N-representability conditions along a potential curve: starting from 6 electrons in 5 orbitals of the molecule O[Se]O with its Se–O3 bond stretched to 2.10 Å

We compare three geometries.
A. The molecule H₂O₂Se (SMILES O[Se]O, with its heavy atoms numbered from the left), with its Se–O3 bond stretched from 1.79 to 2.10 Å. Bond lengths in Å: O3–H5 0.96.
B. The molecule H₂O₂Se, with its Se–O3 bond stretched from 1.79 to 3.00 Å. Bond lengths in Å: O3–H5 0.96.
C. The molecule H₂O₂Se, with its Se–O3 bond stretched from 1.79 to 4.45 Å. Bond lengths in Å: O3–H5 0.96.

We keep 6 electrons in 5 localized RHF/def2-SVP orbitals, and freeze the other 46. Filled in the mean field: 1 = σ(O3–H5), 2 = σ(Se–O3), 3 = s(Se). Empty: 4 = σ*(Se–O3), 5 = σ*(O3–H5).

H = Σ h_pq E_pq + ½ Σ (pq|rs)(E_pq E_rs − δ_qr E_ps), where E_pq = a_p†a_q + b_p†b_q, and a and b annihilate up and down electrons. Our bounds are for this finite model, defined by these rounded integrals, with h_pq = h_qp, (pq|rs) = (qp|rs) = (rs|pq) and all others zero. Repulsion integrals under 15 were replaced by their mean field. All energies are in millihartree. H leaves out the nuclear repulsion and the frozen electrons' energy, which change with the geometry, so only the gaps can be compared between geometries. Each integral is given at A/B/C.
h11 = −3235/−3005/−2827, h22 = −2832/−2212/−1941, h33 = −2314/−2167/−2024, h44 = −2124/−1954/−1793, h55 = −1946/−1757/−1615, h12 = −210/−28/−6, h13 = −2/−2/0, h14 = 71/0/0, h15 = −352/−286/−274, h23 = −151/−66/−14, h24 = 330/338/344, h25 = −36/0/0, h34 = −195/−115/0, h45 = 56/33/7
(11|11) = 860/861/860, (11|22) = 519/462/424, (11|33) = 206/160/113, (11|44) = 389/355/328, (11|55) = 709/708/708, (22|22) = 611/446/385, (22|33) = 308/268/245, (22|44) = 469/382/343, (22|55) = 448/401/368, (33|33) = 519/510/505, (33|44) = 366/336/303, (33|55) = 194/154/111, (44|44) = 430/375/336, (44|55) = 344/313/288, (55|55) = 669/663/661
(12|12) = 36/35/35, (14|14) = 21/22/23, (15|15) = 175/176/177, (23|23) = 21/30/37, (24|24) = 146/173/213, (25|25) = 18/15/0, (34|34) = 55/56/53
(11|12) = 23/0/0, (11|15) = 101/101/100, (11|24) = −180/−219/−253, (11|25) = 18/0/0, (11|34) = 44/26/0, (22|12) = 41/0/0, (22|14) = −20/0/0, (22|15) = 118/101/95, (22|23) = 32/20/0, (22|24) = −127/−118/−117, (22|34) = 63/31/0, (33|14) = −16/0/0, (33|15) = 16/0/0, (33|24) = 82/115/148, (33|34) = −19/0/0, (44|12) = 18/0/0, (44|15) = 83/76/73, (44|23) = 17/0/0, (44|24) = −40/−35/−38, (44|34) = 32/19/0, (55|15) = 25/28/29, (55|24) = −145/−178/−209, (55|34) = 38/23/0
(12|14) = −25/−28/−28, (12|25) = 18/16/17, (12|45) = −15/−16/−15, (15|24) = −71/−74/−78, (23|34) = 32/40/44

We want one set of conditions that bounds the energy E of the lowest singlet well at all three geometries. Which are needed where? The variational 2-RDM (two-electron reduced density matrix) lower bound, or bootstrap, is a semidefinite program. Its unknowns are the one- and two-body moments (expectation values), and it minimizes ⟨H⟩ under conditions that the true state meets. The moments that it finds, the minimizer, need not be those of any state. They can be taken real, and averaged over spin rotations. We start with the sum rules ⟨N⟩ = 6, ⟨E_pq N⟩ = 6⟨E_pq⟩ and ⟨S²⟩ = 0, and with ⟨O†O⟩ ≥ 0 for every O that removes two electrons (the P condition), adds two (Q) or moves one (G). At each step we try further conditions, going on to larger ones, up to a limit, if none gains much. We shortlist them by their results, and from that list keep the cheapest that lowers the largest gap at least nine tenths as much as the best.

For orbital 1, say, α1 = a1†a1, β1 = b1†b1, α1′ = 1 − α1, n1 = E11, m1 = 2 − n1, q1 = n1 − 1, S1 is its spin, and z1 and d1 project on zero and double occupation. Numbers are computed in floating point unless they are called proved. Proved bounds are rounded outwards. Unproved energies and gains can be off by 1 in their last digit, as we round them so that they add up. Working uses the printed numbers, an expectation value given without working uses the unrounded moments, and a 0 may be a small number rounded.

The upper bounds come from trial states. Their main configurations are given as the number of electrons in each orbital, with their weights rounded down.
At A, the lowest singlet eigenvector is at −10803.599, with 22200 95.8%, 20220 2.5%, 02202 0.61%, 11211 0.39%, 22020 0.15%, 21120 0.13%.
At B, the lowest singlet eigenvector is at −9637.765, with 22200 74.3%, 20220 21.7%, 21210 2.1%, 21120 0.60%, 02202 0.48%, 11211 0.19%.
At C, the lowest singlet eigenvector is at −9052.548, with 22200 54.9%, 20220 41.2%, 21210 2.9%, 02202 0.37%, 00222 0.30%, 11211 0.08%.

Step 1. P, Q and G leave gaps of 1.205, 1.925 and 1.415.

We look at A. We show a few of the moments, rounded, in units of 10⁻⁴. We mostly pick ones that differ a lot from the trial state's, or that a test below depends on.
moment | meaning | trial state | minimizer
m1m3 | holes in σ(O3–H5) times holes in s(Se) | 1 | 42
m1n5 | holes in σ(O3–H5) times electrons in σ*(O3–H5) | 300 | 325
m3n5 | holes in s(Se) times electrons in σ*(O3–H5) | 1 | 44
n4n5 | electrons in σ*(Se–O3) times electrons in σ*(O3–H5) | 51 | 110
E21² | a pair from σ(O3–H5) to σ(Se–O3) | 52 | 110
E51² | a pair from σ(O3–H5) to σ*(O3–H5) | −1593 | −1625
E51E42 | electrons from σ(O3–H5) to σ*(O3–H5) and from σ(Se–O3) to σ*(Se–O3) | 1244 | 1335
Against the trial state, the minimizer changes the terms of H that move no electrons by +1.80. Among the others, it saves most on moving two electrons from σ(O3–H5) and σ(Se–O3) to σ*(Se–O3) and σ*(O3–H5) (−1.30), then a pair from σ(O3–H5) to σ*(O3–H5) (−0.55), then a pair from σ(O3–H5) to σ*(Se–O3) (−0.53).

To find the numbered tests, we scan thousands of simple inequalities at the minimizer, and pick a few that it breaks, favouring short ones with a large estimated gain.

Erdahl's T2 condition is ⟨O†O + OO†⟩ ≥ 0 for any sum O of products of a creator followed by two annihilators. The three-body terms cancel. T2′ extends T2 by letting each of its two squares add its own single annihilators, on any of the same orbitals, to O.
(1) This tests the amplitude for moving a pair from σ(O3–H5) to σ(Se–O3) with the T2′ operators u = a2†a1a5, v = b1†b2a5 and w = α2′a5, writing (u,v) for ⟨u†v + vu†⟩.
(u,u) = ⟨α1α2′α5 + α1′α2α5′⟩ = ⟨½ m1 − ¼ m1m2 − ¼ m1n5 + ¼ m2n5 − ⅓ S1·S2 + ⅓ S1·S5 − ⅓ S2·S5⟩ = ½(192) − ¼(70) − ¼(325) + ¼(70) − ⅓(−5) + ⅓(−31) − ⅓(1) = 5.75
(v,v) = ⟨β1′β2α5 + β1β2′α5′⟩ = ⟨½ m2 − ¼ m1m2 + ¼ m1n5 − ¼ m2n5 − ⅓ S1·S2 + ⅓ S1·S5 − ⅓ S2·S5⟩ = ½(603) − ¼(70) + ¼(325) − ¼(70) − ⅓(−5) + ⅓(−31) − ⅓(1) ≈ 339
(w,w) = ⟨α2′α5 + α2′α5′⟩ = ⟨½ m2⟩ = ½(603) = 301.5
(u,v) = ⟨a2†b2†b1a1⟩ = ⟨½ E21²⟩ = ½(110) = 55
(u,w) = ⟨a2†a1 − a2†a1α5⟩ = ⟨½ E21 − ⅙ E21n5 + ⅙ E51E25⟩ = ½(79) − ⅙(20) + ⅙(−7) = 35
(v,w) = ⟨b2†b1α2′⟩ = ⟨½ m2E21⟩ = ½(54) = 27
For O = 9u − v − w, (O,O) = 81(5.75) + 339 + 301.5 − 18(55) − 18(35) + 2(27) ≈ −460, which is impossible. The trial state gives 181.

We look at B.
moment | meaning | trial state | minimizer
m1 | holes in σ(O3–H5) | 160 | 181
n4 | electrons in σ*(Se–O3) | 4778 | 4751
n5 | electrons in σ*(O3–H5) | 163 | 182
m1n5 | holes in σ(O3–H5) times electrons in σ*(O3–H5) | 286 | 328
E51E42 | electrons from σ(O3–H5) to σ*(O3–H5) and from σ(Se–O3) to σ*(Se–O3) | 734 | 933
Against the trial state, the minimizer changes the terms of H that move no electrons by +1.99. Among the others, it saves most on moving two electrons from σ(O3–H5) and σ(Se–O3) to σ*(Se–O3) and σ*(O3–H5) (−2.95), then a pair from σ(O3–H5) to σ*(O3–H5) (−1.27).

(2) This tests the amplitude for moving two electrons from σ(Se–O3) and σ*(Se–O3) to σ(O3–H5) and σ*(O3–H5) with the T2′ operators u = E41a5, v = E52a5 and w = m1a2.
(u,u) = ⟨n5 + ½ m1n4 − ½ m1n5 − ½ n4n5 − 2 S1·S4⟩ = 182 + ½(125) − ½(328) − ½(121) − 2(7) = 6
(v,v) = ⟨n5 − d5 − 2 S2·S5⟩ = 182 − 78 − 2(9) = 86
(w,w) = ⟨m1 + 2 z1⟩ = 181 + 2(76) = 333
(u,v) = ⟨E52E14⟩ = 19
(u,w) = ⟨½ E52E14⟩ = ½(19) = 9.5
(v,w) = ⟨−½ m1n5⟩ = −½(328) = −164
For O = 2u − 2v − w, (O,O) = 4(6) + 4(86) + 333 − 8(19) − 4(9.5) + 4(−164) = −145, which is impossible. The trial state gives 42. Mixing in 145/187 ≈ 78% of the trial state would repair it, so alone it can close at most that much of the gap.

(3) This tests the amplitude for moving a pair from σ*(Se–O3) to σ*(O3–H5) with the T2 operators u = b4†a1a5, v = b4†a2a4 and w = b5†a1a4.
(u,u) = ⟨α1β4′α5 + α1′β4α5′⟩ = ⟨½ n5 + ¼ m1n4 − ¼ m1n5 − ¼ n4n5 + ⅓ S1·S4 + ⅓ S1·S5 + ⅓ S4·S5⟩ = 3
(v,v) = ⟨α2α4β4′ + α2′α4′β4⟩ = ⟨½ n4 − d4 + ⅔ S2·S4⟩ = 4
(w,w) = ⟨α1α4β5′ + α1′α4′β5⟩ = ⟨½ n4 − ¼ m1n4 + ¼ m1n5 − ¼ n4n5 + ⅓ S1·S4 + ⅓ S1·S5 + ⅓ S4·S5⟩ = 2389
(u,v) = ⟨a1†a5†a4a2⟩ = ⟨⅙ E12E54 − ⅙ E52E14⟩ = −3
(u,w) = ⟨−a5†b5†b4a4⟩ = ⟨−½ E54²⟩ = −120
(v,w) = ⟨−a2†b5†b4a1⟩ = ⟨−⅓ E21E54 − ⅙ E51E24⟩ = −102
For O = 16u + 16v + w, (O,O) = 256(3) + 256(4) + 2389 + 512(−3) + 32(−120) + 32(−102) = −4459, which is impossible. The trial state gives 1203. So alone it can close at most 4459/5662 ≈ 79% of the gap.

We look at C.
moment | meaning | trial state | minimizer
q2 | excess electrons in σ(Se–O3) | 1381 | 1439
q4 | excess electrons in σ*(Se–O3) | −1376 | −1434
m1n5 | holes in σ(O3–H5) times electrons in σ*(O3–H5) | 289 | 334
S1·S2 | spin correlation of σ(O3–H5) and σ(Se–O3) | −7 | 1
E41E52 | electrons from σ(O3–H5) to σ*(Se–O3) and from σ(Se–O3) to σ*(O3–H5) | 206 | 425
Against the trial state, the minimizer changes the terms of H that move no electrons by +2.14. Among the others, it saves most on moving two electrons from σ(O3–H5) and σ(Se–O3) to σ*(Se–O3) and σ*(O3–H5) (−2.24), then a pair from σ(O3–H5) to σ*(O3–H5) (−1.31), then an electron from σ(Se–O3) to σ*(Se–O3) (−0.95).

(4) This tests the amplitude for moving two electrons from σ(O3–H5) and σ(Se–O3) to σ*(Se–O3) and σ*(O3–H5) with the T2 operators u = E21a5, v = E41a1 and w = E45a5.
(u,u) = ⟨½ m1 + ½ n5 + ½ m1q2 − ½ m1n5 − ½ q2n5 − 2 S1·S2⟩ = −1, which is already impossible
(v,v) = ⟨½ − ½ m1 − ½ q4 + z1 + ½ m1q4⟩ = 5715
(w,w) = ⟨½ + ½ q4 − ½ n5 + d5 − ½ q4n5⟩ = 4283
(u,v) = ⟨−½ E41E52 − ½ E51E42⟩ = −415
(u,w) = ⟨½ E21E54⟩ = 348
(v,w) = ⟨½ E51²⟩ = −869
For O = 20u + v − w, (O,O) = 400(−1) + 5715 + 4283 + 40(−415) − 40(348) − 2(−869) = −19184, which is impossible. The trial state gives 2291.

T1 is like T2, but for products of three annihilators. Braces limit O to some orbitals. Three sets in braces give the orbitals for each of O's three factors. Doublet or quartet limits O to that spin. We can ask that a few orbitals have a positive reduced density matrix, with only the electron numbers and spins that the other orbitals can complete. Its higher moments are new unknowns, shared with any other condition on those orbitals.
A condition's cost is its number of Lagrange multipliers: one for an equation or inequality, and r(r + 1)/2 for each spin block with r rows, which makes 1000 for P, Q and G. Its gain is the rise in the bound when we add it and solve again.
To search for good orbitals for a type of condition, we estimate the gains of many choices at one geometry, solve with up to three of the most promising, and list the best at that geometry. Other candidates may just take the orbitals of a numbered test. In all we solve with 24 conditions, and list 13.
condition | cost | gain at A | gain at B | gain at C | largest gap
(3) alone | 1 | 0.003 | 0.411 | 0.000 | 1.514
(2) alone | 1 | 0.029 | 0.064 | 0.000 | 1.861
(1) with any coefficients | 6 | 0.184 | 0.003 | 0.025 | 1.922
(4) with any coefficients | 6 | 0.000 | 0.032 | 0.627 | 1.893
T1 on {1,4,5} | 37 | 0.116 | 0.310 | 0.097 | 1.615
T2 on {2,4}†{1,5}{1,5} | 39 | 0.053 | 0.105 | 0.846 | 1.820
(1) for every choice of orbitals | 60 | 0.184 | 0.000 | 0.000 | 1.925
density matrix of {1,4,5} | 91 | 0.446 | 0.821 | 0.691 | 1.104
(2) for every choice of orbitals | 120 | 0.029 | 0.064 | 0.000 | 1.861
T2 on {1,2,4}†{1}{1,4,5} | 141 | 0.136 | 0.363 | 0.881 | 1.562
doublet T1 on {1,4,5}{1,4,5}{2,4,5} | 153 | 0.494 | 1.111 | 1.241 | 0.814
doublet T2 on {1,2,4}†{1}{2,4,5} | 171 | 0.148 | 0.165 | 0.304 | 1.760
T2 on {2,4}†{1,4,5}{1,4,5} | 192 | 0.195 | 0.763 | 1.109 | 1.162
We keep doublet T1 on {1,4,5}{1,4,5}{2,4,5}, and the gaps become 0.711, 0.814 and 0.174.

Step 2. The largest gap is at B.
moment | meaning | trial state | minimizer
m1m2 | holes in σ(O3–H5) times holes in σ(Se–O3) | 93 | 50
m2n4 | holes in σ(Se–O3) times electrons in σ*(Se–O3) | 9152 | 9047
m2n5 | holes in σ(Se–O3) times electrons in σ*(O3–H5) | 107 | 64
E43² | a pair from s(Se) to σ*(Se–O3) | −427 | −560
E51E42 | electrons from σ(O3–H5) to σ*(O3–H5) and from σ(Se–O3) to σ*(Se–O3) | 734 | 866

We solve with 23 conditions, and list 9.
condition | cost | gain at A | gain at B | gain at C | largest gap
T1 on {1,2,5} | 37 | 0.004 | 0.001 | 0.000 | 0.813
T2 on {1,2} | 39 | 0.000 | 0.000 | 0.000 | 0.814
doublet T1 on {1,2,5}{1,2,5}{2,4,5} | 153 | 0.032 | 0.011 | 0.001 | 0.803
doublet T1 on {1,5}{2,3,4}{2,3,4} | 171 | 0.045 | 0.121 | 0.024 | 0.693
T2 on {1,2,3,4}†{4}{1,5} | 172 | 0.048 | 0.114 | 0.010 | 0.700
T1 on {1,2,3,5} | 220 | 0.026 | 0.080 | 0.009 | 0.734
T2 on {2,3,4}†{1,5}{3,4} | 378 | 0.065 | 0.122 | 0.008 | 0.692
T2′ on {1,2,3}†{5}{1,2,4} | 451 | 0.025 | 0.072 | 0.008 | 0.742
density matrix of {1,2,4,5} | 475 | 0.628 | 0.773 | 0.172 | 0.083
We keep the density matrix of {1,2,4,5}, and the gaps become 0.083, 0.041 and 0.002.

The non-parallelity error, the largest gap less the smallest, has gone from 0.720 to 0.081. For comparison, P, Q and G would leave 0.436, 0.499 and 0.139 with all of T1 at a cost of 875, or 0.007, 0.023 and 0.002 with all of T2′ at a cost of 10455.

For the conditions that we kept, the Lagrange multipliers write H as a constant plus terms with nonnegative expectation values (a sum-of-squares certificate, too long to print). Rounding them and the trial states, checking in exact arithmetic and rounding the result outwards proves −10803.683 ≤ E(A) ≤ −10803.599, −9637.807 ≤ E(B) ≤ −9637.764 and −9052.551 ≤ E(C) ≤ −9052.548.
Evaluating the certificate in the trial state shows where the remaining gap at A is, rounded so as to add up: 0.017 in Q, 0.038 in G and 0.028 in the density matrix of {1,2,4,5}. The other conditions have under 0.001 each.